A lower bound worked in full for mercaptoethylene (H₂CCHSH), (4e, 4o)

The model geometry is planar Cs, with these bond lengths in Å: C1–C2 1.34; C2–S 1.75; C1–H1 1.09; C1–H2 1.09; C2–H3 1.09; S–H4 1.35. Angles: S–C2–C1 128°, H3–C2–C1 120°, H1–C1–C2 123°, H2–C1–C2 120°, H4–S–C2 97°. Dihedrals: S–C2–C1–H1 0°, H4–S–C2–C1 0°. H is the Coulomb Hamiltonian of 4 electrons in the 4 natural orbitals of a ¹A′ CASSCF/cc-pVDZ solution, with 14 inner orbitals (12 a′, 2 a″) kept full.

Orbitals (Cs labels; main atomic weights):
1 (a′): σ(C2–S); S 3p 51%, C2 2p 32%
2 (a″): π(C1–C2); C1 2p 51%, C2 2p 47%
3 (a″): π*(C1–C2); C2 2p 49%, C1 2p 48%
4 (a′): σ*(C2–S); S 3p 41%, C2 2p 29%

With E_pq = Σ_σ a†_pσ a_qσ, and leaving out the constant energy of the nuclei and inner orbitals, H = Σ h_pq E_pq + ½ Σ (pq|rs)(E_pq E_rs − δ_qr E_ps). The integrals below, rounded to whole millihartrees (mEh), define this finite model, whose lower bounds say nothing about the continuum. Those not related to them by permutation symmetry are zero.
h₁₁ = −1873, h₂₂ = −1494, h₃₃ = −1248, h₄₄ = −1180, h₁₄ = −244, h₂₃ = −181
(11|11) = 574, (22|22) = 455, (33|33) = 487, (44|44) = 588, (11|22) = 334, (11|33) = 364, (11|44) = 560, (22|33) = 458, (22|44) = 349, (33|44) = 387
(12|12) = 13, (13|13) = 19, (14|14) = 145, (23|23) = 136, (24|24) = 11, (34|34) = 21
(11|14) = 74, (11|23) = 100, (12|13) = 15, (12|24) = 10, (12|34) = 15, (13|24) = 13, (13|34) = 18, (14|22) = 91, (14|23) = 48, (14|33) = 108, (14|44) = 98, (23|33) = 14, (23|44) = 114, (24|34) = 14

Enclose its lowest singlet energy E by a trial state and a certificate short enough to check.

Energy bounds are rounded outwards (lower ones down, upper ones up), and floors on eigenvalues and the certificate's constant are rounded down. Gaps come from the printed energies.

The determinant Φ with occupations |2200⟩ has E₀ = 2h₁₁ + 2h₂₂ + (11|11) + (22|22) + 4(11|22) − 2(12|12) = −4395. These orthogonal functions have its spin:
E₃₂²Φ/2, with coupling to Φ (23|23) = 136, lies −2h₂₂ + 2h₃₃ − (22|22) + (33|33) − 4(11|22) + 4(11|33) + 2(12|12) − 2(13|13) = 632 above it
E₄₁²Φ/2, with coupling to Φ (14|14) = 145, lies −2h₁₁ + 2h₄₄ − (11|11) + (44|44) − 4(11|22) + 4(22|44) + 2(12|12) − 2(24|24) = 1464 above it
E₃₂E₄₁Φ, with squared norm 4 and coupling to Φ −2(13|24) + 4(14|23) = 166
E₃₁²E₄₂²Φ/4, with coupling to Φ 0
On Φ and these, H − E₀ has the lower triangle [0; 136, 632; 145, 0, 1464; 166, 162, 162, 5204; 0, 145, 136, 166, 2120]. The coefficients 1, −0.2, −0.1, −0.02, 0.02 give E ≤ −4395 − 47.0832/1.052 ≤ −4439.75. Full CI, which is numerically exact, gives E ≤ −4441.121, so the correlation energy E₀ − E is 46.121 mEh.

On 4 electrons, H is a sum over pairs of K = (h + h′)/3 + v, where h and h′ act on the pair's two electrons and v is their repulsion. A singlet has on average 3 singlet and 3 triplet pairs. Each costs at least K's lowest eigenvalue for its spin (the D condition). The normalized pair 11 has 2×(−1873)/3 + 574 = −674.7, and 12 has (−1873 − 1494)/3 + 334 ± 13. Here are K's blocks, as rounded lower triangles, each with a floor on its eigenvalues that was proved by exact elimination.
Singlet 11, 14, 22, 23, 33, 44: [−674.7; −10.4, −312.7; 13.0, 14.1, −541.0; 21.2, 28.0, −85.3, −320.0; 19.0, 25.5, 136.0, −65.5, −345.0; 145.0, 23.6, 11.0, 19.8, 21.0, −198.7] ≥ −718.1
Singlet 12, 13, 24, 34: [−775.3; 54.7, −657.3; 19.7, 63.0, −531.3; 61.0, 44.7, 67.7, −401.3] ≥ −801.5
Triplet 12, 13, 24, 34: [−801.3; 24.7, −695.3; 0.3, −33.0, −553.3; −35.0, −8.7, 39.7, −443.3] ≥ −810.2
Triplet 14, 23: [−602.7; 2.0, −592.0] ≥ −603.1
So E ≥ −3×801.5 − 3×810.2 = −4835.1, a gap of 854% of the correlation energy.

Holes give the Q condition. The full shell has the Fock elements F₁₁ = −1873 + 574 + 2×334 − 13 + 2×364 − 19 + 2×560 − 145 = 1040, F₂₂ = −1494 + 455 + 2×334 − 13 + 2×458 − 136 + 2×349 − 11 = 1083, F₃₃ = −1248 + 487 + 2×364 − 19 + 2×458 − 136 + 2×387 − 21 = 1481, F₄₄ = −1180 + 588 + 2×560 − 145 + 2×349 − 11 + 2×387 − 21 = 1823, F₁₄ = 298 and F₂₃ = 232, and the energy tr(h + F) = −368. Its 4 holes have −F for h and the same repulsion, and form 3 singlet and 3 triplet pairs.
Singlet 11, 14, 22, 23, 33, 44: [−119.3; −35.8, −249.3; 13.0, 14.1, −267.0; 21.2, 28.0, −109.4, −260.7; 19.0, 25.5, 136.0, −89.6, −500.3; 145.0, −1.9, 11.0, 19.8, 21.0, −627.3] ≥ −668.7
Singlet 12, 13, 24, 34: [−360.7; 37.7, −457.3; 1.7, 63.0, −608.7; 61.0, 26.7, 50.7, −693.3] ≥ −725.5
Triplet 12, 13, 24, 34: [−386.7; 7.7, −495.3; 18.3, −33.0, −630.7; −35.0, 9.3, 22.7, −735.3] ≥ −745.3
Triplet 14, 23: [−539.3; 2.0, −532.7] ≥ −539.9
So E ≥ −368 − 3×725.5 − 3×745.3 = −4780.4, a gap of 736%.

Subtracting squares first does better. Let γ_pq = ⟨E_pq⟩ and Γ_pq,rs = Σ_στ ⟨a†_pσ a†_qτ a_sτ a_rσ⟩ = Γ_qp,sr = Γ_rs,pq in a real state, so that ⟨H⟩ = Σ h_pq γ_pq + ½ Σ (pr|qs) Γ_pq,rs. ‖B‖² is ⟨B†B⟩ summed over any spin components, P†_pq = a†_p↑a†_q↓ + a†_q↑a†_p↓ (one term if p = q), and σ_pq = a†_p σ a_q with Pauli's matrices.
s₁ = ‖P†₂₂ − 0.29P†₂₃ + 0.19P†₃₃‖² = 1.2043 − 1.0841γ₂₂ − 0.1202γ₃₃ + 0.6902γ₂₃ + 0.5Γ₂₂,₂₂ + 0.0841Γ₂₃,₂₃ + 0.0841Γ₂₃,₃₂ + 0.01805Γ₃₃,₃₃ − 0.58Γ₂₂,₂₃ + 0.19Γ₂₂,₃₃ − 0.1102Γ₂₃,₃₃
s₂ = ‖P†₁₄ − 0.17P†₁₁‖² = 2.0289 − 1.0289γ₁₁ − γ₄₄ + 0.34γ₁₄ + 0.01445Γ₁₁,₁₁ + Γ₁₄,₁₄ + Γ₁₄,₄₁ − 0.34Γ₁₁,₁₄
s₃ = ‖E₁₄ + 0.17E₂₃ + 0.13E₃₂ + 0.12E₄₁‖² = 0.0144γ₁₁ + 0.0169γ₂₂ + 0.0289γ₃₃ + γ₄₄ + 1.0144Γ₁₄,₄₁ + 0.0458Γ₂₃,₃₂ + 0.24Γ₁₁,₄₄ + 0.3008Γ₁₂,₄₃ + 0.3712Γ₁₃,₄₂ + 0.0442Γ₂₂,₃₃
s₄ = ‖P†₁₁ + 0.17P†₂₃ + 0.11P†₄₄‖² = 1.0699 − γ₁₁ − 0.0289γ₂₂ − 0.0289γ₃₃ − 0.0121γ₄₄ + 0.5Γ₁₁,₁₁ + 0.0289Γ₂₃,₂₃ + 0.0289Γ₂₃,₃₂ + 0.00605Γ₄₄,₄₄ + 0.34Γ₁₁,₂₃ + 0.11Γ₁₁,₄₄ + 0.0374Γ₂₃,₄₄
s₅ = ‖E₁₂ + 0.65E₁₃ + 0.44E₄₃‖² = γ₂₂ + 0.6161γ₃₃ + 1.3γ₂₃ + Γ₁₂,₂₁ + 0.4225Γ₁₃,₃₁ + 0.1936Γ₃₄,₄₃ + 1.3Γ₁₂,₃₁ + 0.88Γ₁₃,₂₄ + 0.572Γ₁₃,₃₄
s₆ = ‖σ₁₄ − 0.11σ₄₁ + 0.1σ₂₃ − 0.06σ₃₂‖² = 0.0363γ₁₁ + 0.0108γ₂₂ + 0.03γ₃₃ + 3γ₄₄ − 2.0242Γ₁₄,₁₄ − 1.0121Γ₁₄,₄₁ − 0.0272Γ₂₃,₂₃ − 0.0136Γ₂₃,₃₂ + 0.66Γ₁₁,₄₄ + 0.284Γ₁₂,₃₄ + 0.142Γ₁₂,₄₃ − 0.4264Γ₁₃,₂₄ − 0.2132Γ₁₃,₄₂ + 0.036Γ₂₂,₃₃
s₇ = ‖P†₂₂ + 0.38P†₁₁ + 0.22P†₃₃‖² = 1.1928 − 0.1444γ₁₁ − γ₂₂ − 0.0484γ₃₃ + 0.0722Γ₁₁,₁₁ + 0.5Γ₂₂,₂₂ + 0.0242Γ₃₃,₃₃ + 0.38Γ₁₁,₂₂ + 0.0836Γ₁₁,₃₃ + 0.22Γ₂₂,₃₃
s₈ = ‖σ₁₄ − 0.28σ₂₂ − 0.1σ₄₁‖² = 0.03γ₁₁ + 0.2352γ₂₂ + 3γ₄₄ − 2.02Γ₁₄,₁₄ − 1.01Γ₁₄,₄₁ − 0.2352Γ₂₂,₂₂ + 0.6Γ₁₁,₄₄ + 1.008Γ₁₂,₂₄ + 0.504Γ₁₂,₄₂
s₉ = ‖E₁₃ − 0.46E₁₂ − 0.43E₄₃‖² = 0.2116γ₂₂ + 1.1849γ₃₃ − 0.92γ₂₃ + 0.2116Γ₁₂,₂₁ + Γ₁₃,₃₁ + 0.1849Γ₃₄,₄₃ − 0.92Γ₁₂,₃₁ + 0.3956Γ₁₃,₂₄ − 0.86Γ₁₃,₃₄

In ⟨H⟩ − 288.4s₁ − 73.3s₂ − 255s₃ − 99s₄ − 38.5s₅ − 63s₆ − 23s₇ − 17.6s₈ − 26s₉, these coefficients change:
constant: −1.2043×288.4 − 2.0289×73.3 − 1.0699×99 − 1.1928×23 ≥ −629.4
γ₁₁: −1873 + 1.0289×73.3 − 0.0144×255 + 99 − 0.0363×63 + 0.1444×23 − 0.03×17.6 ≈ −1701.75
γ₂₂: −1494 + 1.0841×288.4 − 0.0169×255 + 0.0289×99 − 38.5 − 0.0108×63 + 23 − 0.2352×17.6 − 0.2116×26 ≈ −1208.62
γ₃₃: −1248 + 0.1202×288.4 − 0.0289×255 + 0.0289×99 − 0.6161×38.5 − 0.03×63 + 0.0484×23 − 1.1849×26 ≈ −1273.15
γ₄₄: −1180 + 73.3 − 255 + 0.0121×99 − 3×63 − 3×17.6 ≈ −1602.3
γ₁₄: −488 − 0.34×73.3 ≈ −512.92
γ₂₃: −362 − 0.6902×288.4 − 1.3×38.5 + 0.92×26 ≈ −587.18
Γ₁₁,₁₁: 287 − 0.01445×73.3 − 0.5×99 − 0.0722×23 ≈ 234.78
Γ₁₂,₂₁: 13 − 38.5 − 0.2116×26 ≈ −31
Γ₁₃,₃₁: 19 − 0.4225×38.5 − 26 ≈ −23.27
Γ₁₄,₁₄: 560 − 73.3 + 2.0242×63 + 2.02×17.6 ≈ 649.78
Γ₁₄,₄₁: 145 − 73.3 − 1.0144×255 + 1.0121×63 + 1.01×17.6 ≈ −105.43
Γ₂₂,₂₂: 227.5 − 0.5×288.4 − 0.5×23 + 0.2352×17.6 ≈ 75.94
Γ₂₃,₂₃: 458 − 0.0841×288.4 − 0.0289×99 + 0.0272×63 ≈ 432.6
Γ₂₃,₃₂: 136 − 0.0841×288.4 − 0.0458×255 − 0.0289×99 + 0.0136×63 ≈ 98.06
Γ₃₃,₃₃: 243.5 − 0.01805×288.4 − 0.0242×23 ≈ 237.74
Γ₃₄,₄₃: 21 − 0.1936×38.5 − 0.1849×26 ≈ 8.74
Γ₄₄,₄₄: 294 − 0.00605×99 ≈ 293.4
Γ₁₁,₁₄: 148 + 0.34×73.3 ≈ 172.92
Γ₁₁,₂₂: 13 − 0.38×23 = 4.26
Γ₁₁,₂₃: 30 − 0.34×99 = −3.66
Γ₁₁,₃₃: 19 − 0.0836×23 ≈ 17.08
Γ₁₁,₄₄: 145 − 0.24×255 − 0.11×99 − 0.66×63 − 0.6×17.6 = 20.77
Γ₁₂,₂₄: 20 − 1.008×17.6 ≈ 2.26
Γ₁₂,₃₁: 30 − 1.3×38.5 + 0.92×26 = 3.87
Γ₁₂,₃₄: 26 − 0.284×63 ≈ 8.11
Γ₁₂,₄₂: 182 − 0.504×17.6 ≈ 173.13
Γ₁₂,₄₃: 96 − 0.3008×255 − 0.142×63 = 10.35
Γ₁₃,₂₄: 30 − 0.88×38.5 + 0.4264×63 − 0.3956×26 ≈ 12.7
Γ₁₃,₃₄: 36 − 0.572×38.5 + 0.86×26 ≈ 36.34
Γ₁₃,₄₂: 96 − 0.3712×255 + 0.2132×63 ≈ 14.78
Γ₂₂,₂₃: 0.58×288.4 ≈ 167.27
Γ₂₂,₃₃: 136 − 0.19×288.4 − 0.0442×255 − 0.036×63 − 0.22×23 ≈ 62.61
Γ₂₃,₃₃: 28 + 0.1102×288.4 ≈ 59.78
Γ₂₃,₄₄: 28 − 0.0374×99 ≈ 24.3
Sharing each, unrounded, among its equal moments gives new integrals, and a new K.
Singlet 11, 14, 22, 23, 33, 44: [−664.94; 1.38, −557.01; 4.26, 14.14, −653.86; −2.59, 28.00, −20.12, −296.59; 17.08, 25.46, 62.61, −96.13, −373.29; 20.77, 17.70, 11.00, 17.18, 21.00, −481.40] ≥ −668.13
Singlet 12, 13, 24, 34: [−667.12; 4.07, −650.90; 2.21, 13.74, −576.97; 9.23, 40.68, 30.14, −562.74] ≥ −668.12
Triplet 12, 13, 24, 34: [−605.12; 0.20, −604.37; 0.05, −1.04, −598.97; −1.12, −4.34, 2.14, −580.22] ≥ −605.22
Triplet 14, 23: [−346.14; 2.00, −492.72] ≥ −492.75
So E ≥ −629.4 − 3×668.13 − 3×605.22 = −4449.45, a gap of 18%, and with the short trial state −4449.45 ≤ E ≤ −4439.75.

What each square buys, with the weights optimized afresh each time:
square | E ≥ with those up to it | E ≥ with all but it
s₁ | −4596.0 | −4590.6
s₂ | −4525.9 | −4489.1
s₃ | −4511.9 | −4492.4
s₄ | −4498.8 | −4484.5
s₅ | −4486.4 | −4477.3
s₆ | −4471.2 | −4459.5
s₇ | −4455.2 | −4465.8
s₈ | −4452.6 | −4453.8
s₉ | −4449.1 | −4452.6

A semidefinite program over all squares of aa, a†a† and a†a (DQG) certifies −4442.872 (a gap of 3.8%, in 0.02 s). Adding T1 and T2′, the sums of two squares of cubic operators whose three-electron terms cancel, gives −4441.141 (a gap of 0.043%, in 0.05 s).